Ising model on the layered tetragonal lattice, with J₁, J₂, J₃, J₄, J₆ and h

The infinite layered tetragonal lattice consists of the integer points (x, y, z), with metric R² = 2x² + 2y² + 3z². Each site has a spin σ = ±1, and H = Σ J σᵢσⱼ − Σ h σᵢ, counting each pair once, with couplings labelled by symmetry class.

class | R² | example | pairs per site
1 | 2 | (0,0,0) to (1,0,0) | 2
2 | 3 | (0,0,0) to (0,0,1) | 1
3 | 4 | (0,0,0) to (1,1,0) | 2
4 | 5 | (0,0,0) to (1,0,1) | 4
6 | 8 | (0,0,0) to (2,0,0) | 2

Bound the ground-state energy per site, E₀, for (J₁, J₂, J₃, J₄, J₆, h) = (3, 3, 1, 2, 3, 13), (5, 5, 4, −1, 3, 47), (4, 3, 3, −2, 1, 15), (6, −5, 4, 3, 1, 47), (10, 3, 2, 1, 2, 62) and (12, 10, 7, −6, 6, 62).

With spatial averages M = ⟨σ⟩ and C = ⟨σᵢσⱼ⟩, the energy per site is E = 2J₁C₁ + J₂C₂ + 2J₃C₃ + 4J₄C₄ + 2J₆C₆ − hM. An inequality that holds in every state of a small cluster can be averaged over all the cluster's symmetry images. That makes it a linear constraint on these moments in any configuration, periodic or not. Below, a, b, c, … are the values on a cluster's sites, in order, and brackets give the classes of their pairs. Each step adds a constraint that the last optimum violates, and minimizes E again. The steps were picked from a wider search, with the final certificate known.

For (3, 3, 1, 2, 3, 13), E = −13M + 6C₁ + 3C₂ + 2C₃ + 8C₄ + 6C₆. Term by term, E ≥ −38 at the moments (M, C₁, C₂, C₃, C₄, C₆) = (1, −1, −1, −1, −1, −1).
On the pair a (0,0,0), b (2,0,0) [in class 6], L₁ = ⟨(1−a)(1−b)⟩ = 1 − 2M + C₆ ≥ 0. It was −2 at the last optimum; now linear programming gives E ≥ −26 at (1, −1, −1, −1, −1, 1).
On (0,0,0), (0,0,1) [in class 2], L₂ = ⟨(1−a)(1−b)⟩ = 1 − 2M + C₂ ≥ 0. It was −2; now E ≥ −25 at (0, −1, −1, −1, −1, −1).
On the triangle a (0,0,0), b (2,0,0), c (1,0,1) [ac, bc in class 4; ab in 6], ⟨(a+b+c)²⟩ = 3 + 4C₄ + 2C₆ ≥ 1, as the sum is odd, so L₃ = 1 + 2C₄ + C₆ ≥ 0. It was −2; now E ≥ −20 at (1, −1, 1, −1, −1, 1).
On (0,0,0), (1,0,0) [in class 1], L₄ = ⟨(1−a)(1−b)⟩ = 1 − 2M + C₁ ≥ 0. It was −2; now E ≥ −17 at (0, −1, −1, −1, 0, −1).
On (0,0,0), (1,0,0), (0,1,0) [ab, ac in 1; bc in 3], (a+b+c)² ≥ 1 gives L₅ = 1 + 2C₁ + C₃ ≥ 0. It was −2; now E ≥ −13 at (0, −1, −1, 1, 0, −1).
On (0,0,0), (1,0,0), (2,0,0) [ab, bc in 1; ac in 6], (a+b+c)² ≥ 1 gives L₆ = 1 + 2C₁ + C₆ ≥ 0. It was −2; now E ≥ −38/3 at (1/3, −1/3, −1/3, −1/3, −1/3, −1/3).
On a (−1,0,0), b (0,0,0), c (1,0,0), d (0,0,1) [ab, bc in 1; bd in 2; ad, cd in 4; ac in 6], ⟨(a+b+c+d−1)²⟩ = 5 − 8M + 4C₁ + 2C₂ + 4C₄ + 2C₆ ≥ 1, so L₇ = 2 − 4M + 2C₁ + C₂ + 2C₄ + C₆ ≥ 0. It was −4/3; now E ≥ −11 at (0, 0, −1, −1, 0, −1).
On (0,0,0), (2,0,0), (1,1,0) [ac, bc in 3; ab in 6], (a+b+c)² ≥ 1 gives L₈ = 1 + 2C₃ + C₆ ≥ 0. It was −2; now E ≥ −9 at (0, 0, −1, 0, 0, −1).
The certificate is E + 9 = (1/2)L₁ + L₃ + 3L₇ + L₈ + (1/2)(1 + C₆), in which no term is negative. From above, a search of periodic cells suggests σ = −1 only where x − y + 2z ≡ 0, 1 mod 4 (4-site cell). Per cell 4 of 8, 4 of 4, 4 of 8, 8 of 16 and 8 of 8 pairs are antiparallel, which matches the optimum, so E₀ = −9.
Relative to the ordering energy (a uniformly random configuration’s energy minus this one’s), 9, the gap went 322%, 189%, 178%, 122%, 89%, 44%, 41%, 22%, 0, and dropping one constraint reopens it to 11% (L₁), 22% (L₃), 41% (L₇) or 22% (L₈). For general couplings the multipliers are (h − 4J₂)/2 on L₁, 2J₄ − J₂ on L₃, J₁ − J₂ on L₆, J₂ on L₇, J₃ on L₈ and (6J₂ + 4J₆ − 2J₁ − 2J₃ − 4J₄ − h)/2 on (1 + C₆). Varying h alone, the proof holds for 12 ≤ h ≤ 14.

For (5, 5, 4, −1, 3, 47), E = −47M + 10C₁ + 5C₂ + 8C₃ − 4C₄ + 6C₆. With L₁ to L₈, E ≥ −38 at (1, 1, 1, −1, 1, 1).
On (0,0,0), (1,1,0) [in class 3], L₉ = ⟨(1−a)(1−b)⟩ = 1 − 2M + C₃ ≥ 0. It was −2; now E ≥ −88/3 at (1/3, −1/3, −1/3, −1/3, 1, −1/3).
On (1,0,0), (0,1,0), (0,0,1) [ab in 3; ac, bc in 4], (a+b−c)² ≥ 1 gives L₁₀ = 1 + C₃ − 2C₄ ≥ 0. It was −4/3; now E ≥ −80/3 at (1/3, −1/3, −1/3, −1/3, 1/3, −1/3).
On the centred square a (0,−1,0), b (−1,0,0), c (0,0,0), d (1,0,0), e (0,1,0) [ac, bc, cd, ce in 1; ab, ad, be, de in 3; ae, bd in 6], ⟨(a+b+c+d+e−2)²⟩ = 9 − 20M + 8C₁ + 8C₃ + 4C₆ ≥ 1, so L₁₁ = 2 − 5M + 2C₁ + 2C₃ + C₆ ≥ 0. It was −4/3; now E ≥ −124/5 at (3/5, 1/5, 1/5, 1/5, 3/5, 1/5).
On a (0,−1,0), b (−1,0,0), c (1,0,0), d (0,1,0), e (0,0,1) [ab, ac, bd, cd in 3; ae, be, ce, de in 4; ad, bc in 6], ⟨(a+b+c+d−e−2)²⟩ = 9 − 12M + 8C₃ − 8C₄ + 4C₆ ≥ 1, so L₁₂ = 2 − 3M + 2C₃ − 2C₄ + C₆ ≥ 0. It was −2/5; now E ≥ −24 at (3/5, 1/5, 1/5, 1/5, 2/5, 1/5).
The certificate is E + 24 = 3L₁ + 5L₂ + 8L₄ + 2L₉ + L₁₁ + 2L₁₂. Take σ = −1 only where x + 2y − z ≡ 0 mod 5 (5-site cell). Per cell 4 of 10, 2 of 5, 4 of 10, 6 of 20 and 4 of 10 pairs are antiparallel, which matches the optimum, so E₀ = −24.
Relative to the ordering energy, 24, the gap went 58%, 22%, 11%, 3.3%, 0, and dropping one constraint reopens it to 25% (L₁), 33% (L₂), 33% (L₄), 8.3% (L₉), 3.6% (L₁₁) or 3.3% (L₁₂). The simpler choice of σ = +1 everywhere has moments (1, 1, 1, 1, 1, 1), so the certificate's nonzero term is L₁₁ = 2, and it lies 2 above the lower bound.

For (4, 3, 3, −2, 1, 15), E = −15M + 8C₁ + 3C₂ + 6C₃ − 8C₄ + 2C₆. With L₁ to L₁₂, E ≥ −170/13 at (3/13, −7/13, −7/13, 1/13, 7/13, 1/13).
On the square a (0,0,0), b (1,0,0), c (0,1,0), d (1,1,0) [ab, ac, bd, cd in 1; ad, bc in 3], ⟨(a+b+c+d−1)²⟩ = 5 − 8M + 8C₁ + 4C₃ ≥ 1, so L₁₃ = 1 − 2M + 2C₁ + C₃ ≥ 0. It was −6/13; now E ≥ −38/3 at (1/3, −1/3, −1/3, 1/3, 2/3, −1/3).
On the sites of L₃, (a+b−c)² ≥ 1 gives L₁₄ = 1 − 2C₄ + C₆ ≥ 0. It was −2/3; now E ≥ −80/7 at (3/7, −1/7, −1/7, 1/7, 4/7, 1/7).
On the tetrahedron a (−1,0,0), b (1,0,0), c (0,1,0), d (0,0,1) [ac, bc in 3; ad, bd, cd in 4; ab in 6], ⟨(a+b+c−d−1)²⟩ = 5 − 4M + 4C₃ − 6C₄ + 2C₆ ≥ 1, so L₁₅ = 2 − 2M + 2C₃ − 3C₄ + C₆ ≥ 0. It was −1/7; now E ≥ −57/5 at (2/5, −1/5, −1/5, 1/5, 3/5, 1/5).
On the sites of L₁₂, ⟨(a+b+c+d−2e−1)²⟩ = 9 − 4M + 8C₃ − 16C₄ + 4C₆ ≥ 1, so L₁₆ = 2 − M + 2C₃ − 4C₄ + C₆ ≥ 0. It was −1/5; now E ≥ −34/3 at (1/3, −1/3, −1/3, 1/3, 2/3, 1/3).
The certificate is E + 34/3 = 3L₂ + (2/3)L₄ + (5/3)L₁₀ + (11/3)L₁₃ + (5/3)L₁₄ + (1/3)L₁₆. Take σ = −1 only where 3x + 2y + 3z ≡ 0, 1 mod 6 (6-site cell). Per cell 8 of 12, 4 of 6, 4 of 12, 4 of 24 and 4 of 12 pairs are antiparallel, which matches the optimum, so E₀ = −34/3.
Relative to the ordering energy, 34/3, the gap went 15%, 12%, 0.84%, 0.59%, 0, and dropping one constraint reopens it to 19% (L₂), 5.9% (L₄), 5.9% (L₁₀), 13% (L₁₃), 5.9% (L₁₄) or 0.59% (L₁₆). As C₁ = −1/3 − (1/3)L₄ + (2/3)L₁₀ + (2/3)L₁₃ + (2/3)L₁₄ − (2/3)L₁₆, any configuration within ε of E₀ has −1/3 − 2ε ≤ C₁ ≤ −1/3 + (2/5)ε.

For (6, −5, 4, 3, 1, 47), E = −47M + 12C₁ − 5C₂ + 8C₃ + 12C₄ + 2C₆. With L₁ to L₁₆, E ≥ −42 at (1, 1, 1, 1, −1, 1).
On (0,0,0), (1,0,1) [in class 4], L₁₇ = ⟨(1−a)(1−b)⟩ = 1 − 2M + C₄ ≥ 0. It was −2; now E ≥ −55/2 at (1/2, 0, 1, 0, 0, 1/2).
The certificate is E + 55/2 = (5/2)L₄ + (5/4)L₉ + 2L₁₁ + (11/4)L₁₃ + 12L₁₇ + 5(1 − C₂). Take σ = −1 only where 2x + y ≡ 0 mod 4 (4-site cell). Per cell 4 of 8, 0 of 4, 4 of 8, 8 of 16 and 2 of 8 pairs are antiparallel, which matches the optimum, so E₀ = −55/2.
Relative to the ordering energy, 55/2, the gap went 53%, 0, and dropping one constraint reopens it to 9.1% (L₄), 1.8% (L₉), 3.6% (L₁₁), 6.7% (L₁₃) or 53% (L₁₇). For general couplings the multipliers are (h − 4J₃ − 8J₄ − 2J₆)/2 on L₄, (4J₃ + h − 4J₁ − 8J₄ − 10J₆)/4 on L₉, 2J₆ on L₁₁, (4J₁ + 4J₃ + 8J₄ − 6J₆ − h)/4 on L₁₃, 4J₄ on L₁₇ and −J₂ on (1 − C₂). Varying J₂ alone, the proof holds for J₂ ≤ 0.

For (10, 3, 2, 1, 2, 62), E = −62M + 20C₁ + 3C₂ + 4C₃ + 4C₄ + 4C₆. With L₁ to L₁₇, E ≥ −151/5 at (3/5, 1/5, 1/5, 1/5, 1/5, 1/5).
On a (0,−1,0), b (−1,0,0), c (0,0,0), d (1,0,0), e (0,1,0), f (0,0,1) [ac, bc, cd, ce in 1; cf in 2; ab, ad, be, de in 3; af, bf, df, ef in 4; ae, bd in 6], ⟨(a+b+c+d+e+f−3)²⟩ = 15 − 36M + 8C₁ + 2C₂ + 8C₃ + 8C₄ + 4C₆ ≥ 1, so L₁₈ = 7 − 18M + 4C₁ + C₂ + 4C₃ + 4C₄ + 2C₆ ≥ 0. It was −4/5; now E ≥ −89/3 at (2/3, 1/3, 1/3, 1/3, 1/3, 1/3).
The certificate is E + 89/3 = (8/3)L₁ + (7/3)L₂ + (52/3)L₄ + (4/3)L₉ + (4/3)L₁₇ + (2/3)L₁₈. Take σ = −1 only where x + 2y + 3z ≡ 0 mod 6 (6-site cell). Per cell 4 of 12, 2 of 6, 4 of 12, 8 of 24 and 4 of 12 pairs are antiparallel, which matches the optimum, so E₀ = −89/3.
Relative to the ordering energy, 89/3, the gap went 1.8%, 0, and dropping one constraint reopens it to 4.5% (L₁), 13% (L₂), 58% (L₄), 0.64% (L₉), 4.5% (L₁₇) or 1.8% (L₁₈). As M = 2/3 − (1/6)L₁ − (1/12)L₂ − (1/3)L₄ − (1/3)L₉ − (1/3)L₁₇ + (1/12)L₁₈, any configuration within ε of E₀ has 2/3 − (1/4)ε ≤ M ≤ 2/3 + (1/8)ε.

For (12, 10, 7, −6, 6, 62), E = −62M + 24C₁ + 10C₂ + 14C₃ − 24C₄ + 12C₆. With L₁ to L₁₈, E ≥ −204/5 at (2/5, −1/5, −1/5, 1/5, 1/2, 0).
On the sites of L₁₈, ⟨(a+b+c+d+e−f−1)²⟩ = 7 − 8M + 8C₁ − 2C₂ + 8C₃ − 8C₄ + 4C₆ ≥ 1, so L₁₉ = 3 − 4M + 4C₁ − C₂ + 4C₃ − 4C₄ + 2C₆ ≥ 0. It was −2/5; now E ≥ −79/2 at (1/2, 0, 0, 1/4, 1/2, 0).
The certificate is E + 79/2 = (53/4)L₂ + (21/2)L₄ + (1/4)L₁₁ + 5L₁₄ + (1/4)L₁₆ + (13/4)L₁₉. Take σ = −1 only at (0,0,0), (2,1,0), (1,2,0), (1,1,1), with periods (0,0,2), (2,2,1), (2,−2,1) (16-site cell). Per cell 16 of 32, 8 of 16, 12 of 32, 16 of 64 and 16 of 32 pairs are antiparallel, which matches the optimum, so E₀ = −79/2.
Relative to the ordering energy, 79/2, the gap went 3.3%, 0, and dropping one constraint reopens it to 25% (L₂), 27% (L₄), 8.0% (L₁₄) or 3.3% (L₁₉). Dropping just L₁₁ or L₁₆ costs nothing. The simpler choice of σ = −1 only where x + y − z ≡ 0 mod 3 (3-site cell) has moments (1/3, −1/3, −1/3, 1/3, 1/3, −1/3), so the certificate's nonzero term is L₁₆ = 2/3, and it lies (1/4)·(2/3) = 1/6 above the lower bound.

The searches whose results were kept took 1 s.